Bounds on BeLiH⁶⁺ (line, R = 1 bohr) carried over from other molecules

Two electrons move in the continuum around fixed nuclei: Be, Li and H lie on a line in that order, with spacing R, where R = 1. In atomic units Ĥ = h₁ + h₂ + 1/r₁₂, with h = −∇²/2 − 4/r_Be − 3/r_Li − 1/r_H. Energies omit the nuclear repulsion, 3/1 + 12/1 + 4/2 = 17. The point group is C∞v, of whose rotations about the z axis only multiples of 45° are used to sort the states. How well do certified results for other charges and sizes bound the energy E of its lowest singlet and triplet, with no new integral?

Bounds are rounded outwards (lower ones down, upper ones up), with L/κ and its weighted sum rounded down and the cost of missing charge up. Percentages come from the printed numbers.

Let another molecule have the certified lower bound L, and fit on some of these centres when enlarged κ times. Scaling gives κT − ΣZ/r + 1/r₁₂ ≥ L/κ with its charges Z, where T is the kinetic energy. From a library of solved molecules of comparable charge and size, a linear program picks some, with weights w that use no more repulsion than Ĥ has (Σw ≤ 1), and leave a share t = 1 − Σwκ ≥ 0 of T. If charges totalling z are missing once w is rounded down, they and tT are bounded like a hydrogenic atom, which costs z²/t for singlets and 5z²/(8t) for triplets. Then E is at least Σ wL/κ less that cost. Each row names a molecule, its charges and the centres that it is put on, and κ is the first two centres' distance here over that in the molecule (rounded up if irrational).

singlets of diatomics | L | κ | Z at Be | Z at Li | Z at H | L/κ | w
Li₂⁴⁺ (3, 3) on Be, Li | −13.512 | 1/1.25 = 0.8 | 3 | 3 | 0 | −16.890 | 1/3
Be₂⁶⁺ (4, 4) on Be, Li | −23.854 | 1/1 = 1 | 4 | 4 | 0 | −23.854 | 0.5
C₂¹⁰⁺ (6, 6) on Be, H | −44.857 | 2/1.25 = 1.6 | 6 | 0 | 6 | −28.036 | 1/24
C₂¹⁰⁺ (6, 6) on Be, H | −43.354 | 2/1.5 = 4/3 | 6 | 0 | 6 | −32.516 | 0.125
weighted sum |  | 1 | 4 | 3 | 1 | −22.7897 | 1

No charge is missing, so E ≥ −22.7897.

singlets of up to three centres | L | κ | Z at Be | Z at Li | Z at H | L/κ | w
LiHeH⁴⁺ (3, 2, 1) on Be, Li, H | −11.672 | 1/1.25 = 0.8 | 3 | 2 | 1 | −14.590 | 0.375
LiHe₂⁵⁺ (3, 2, 2) on Be, Li, H | −10.387 | 1/2 = 0.5 | 3 | 2 | 2 | −20.774 | 0.281
Be₂Li⁹⁺ (4, 3, 4) on Be, Li, H | −23.817 | 1/1.25 = 0.8 | 4 | 3 | 4 | −29.772 | 0.015
CB⁹⁺ (6, 5) on Be, Li | −51.191 | 1/0.6 = 5/3 | 6 | 5 | 0 | −30.715 | 0.328
weighted sum |  | 1199/1200 | 3.996 | 2.997 | 0.997 | −21.8299 | 0.999

With z = 0.004 + 0.003 + 0.003 and t = 1/1200, E ≥ −21.8299 − 0.1200 = −21.9499. From above, the library's best singlet trial function for this shape, that of LiHeH⁴⁺ (3, 2, 1) on Be, Li, H, with κ = 0.8, has T ≤ 6.752, 1/r₁₂ ≤ 1.340 and Σ1/r ≥ 4.773 at Be, 2.245 at Li and 0.950 at H, so E ≤ 6.752/0.8² + (1.340 − 4·4.773 − 3·2.245 − 0.950)/0.8 ≤ −21.246.

triplets of diatomics | L | κ | Z at Be | Z at Li | Z at H | L/κ | w
Li₂⁴⁺ (3, 3) on Be, Li | −12.860 | 1/1.25 = 0.8 | 3 | 3 | 0 | −16.075 | 1/3
Be₂⁶⁺ (4, 4) on Be, Li | −22.842 | 1/1 = 1 | 4 | 4 | 0 | −22.842 | 0.5
C₂¹⁰⁺ (6, 6) on Be, H | −44.837 | 2/1.25 = 1.6 | 6 | 0 | 6 | −28.024 | 1/24
C₂¹⁰⁺ (6, 6) on Be, H | −43.352 | 2/1.5 = 4/3 | 6 | 0 | 6 | −32.514 | 0.125
weighted sum |  | 1 | 4 | 3 | 1 | −22.0113 | 1

No charge is missing, so E ≥ −22.0113.

triplets of up to three centres | L | κ | Z at Be | Z at Li | Z at H | L/κ | w
Li₂He⁶⁺ (3, 3, 2) on Be, Li, H | −14.317 | 1/1.5 = 2/3 | 3 | 3 | 2 | −21.476 | 0.2
Be₂Li⁹⁺ (4, 4, 3) on Be, Li, H | −30.090 | 1/0.8 = 1.25 | 4 | 4 | 3 | −24.072 | 0.1
BLiH⁷⁺ (5, 3, 1) on Be, Li, H | −26.903 | 1/0.8 = 1.25 | 5 | 3 | 1 | −21.523 | 0.3
LiHe³⁺ (3, 2) on Be, Li | −9.062 | 1/1.5 = 2/3 | 3 | 2 | 0 | −13.593 | 0.3
CB⁹⁺ (6, 5) on Be, Li | −46.157 | 1/0.6 = 5/3 | 6 | 5 | 0 | −27.695 | 0.1
weighted sum |  | 1 | 4 | 3 | 1 | −20.0067 | 1

No charge is missing, so E ≥ −20.0067. From above, the library's best triplet trial function for this shape, that of BLiH⁷⁺ (5, 3, 1) on Be, Li, H, with κ = 1.25, has T ≤ 19.481, 1/r₁₂ ≤ 1.196 and Σ1/r ≥ 6.377 at Be, 4.607 at Li and 1.868 at H, so E ≤ 19.481/1.25² + (1.196 − 4·6.377 − 3·4.607 − 1.868)/1.25 ≤ −19.532.

Solving this system directly shows the losses. In brackets is each bound's distance from the direct upper bound, relative to the ionization energy (the ion's ground energy, from a separate trial function, less this level's upper bound: −11.700 + 21.358 = 9.658 for ¹Σ⁺, −11.700 + 19.686 = 7.986 for ³Σ⁺):

spin | direct enclosure | direct, without electron repulsion | carried lower bounds | carried upper bound
singlet | [−21.3586677, −21.3586024] | −23.420 (21%) | −22.7897 (15%), −21.9499 (6.1%) | −21.246 (1.2%)
triplet | [−19.6866607, −19.6866030] | −20.694 (13%) | −22.0113 (29%), −20.0067 (4.0%) | −19.532 (1.9%)

The carried bounds alone put the triplet at least 1.2393 above the singlet.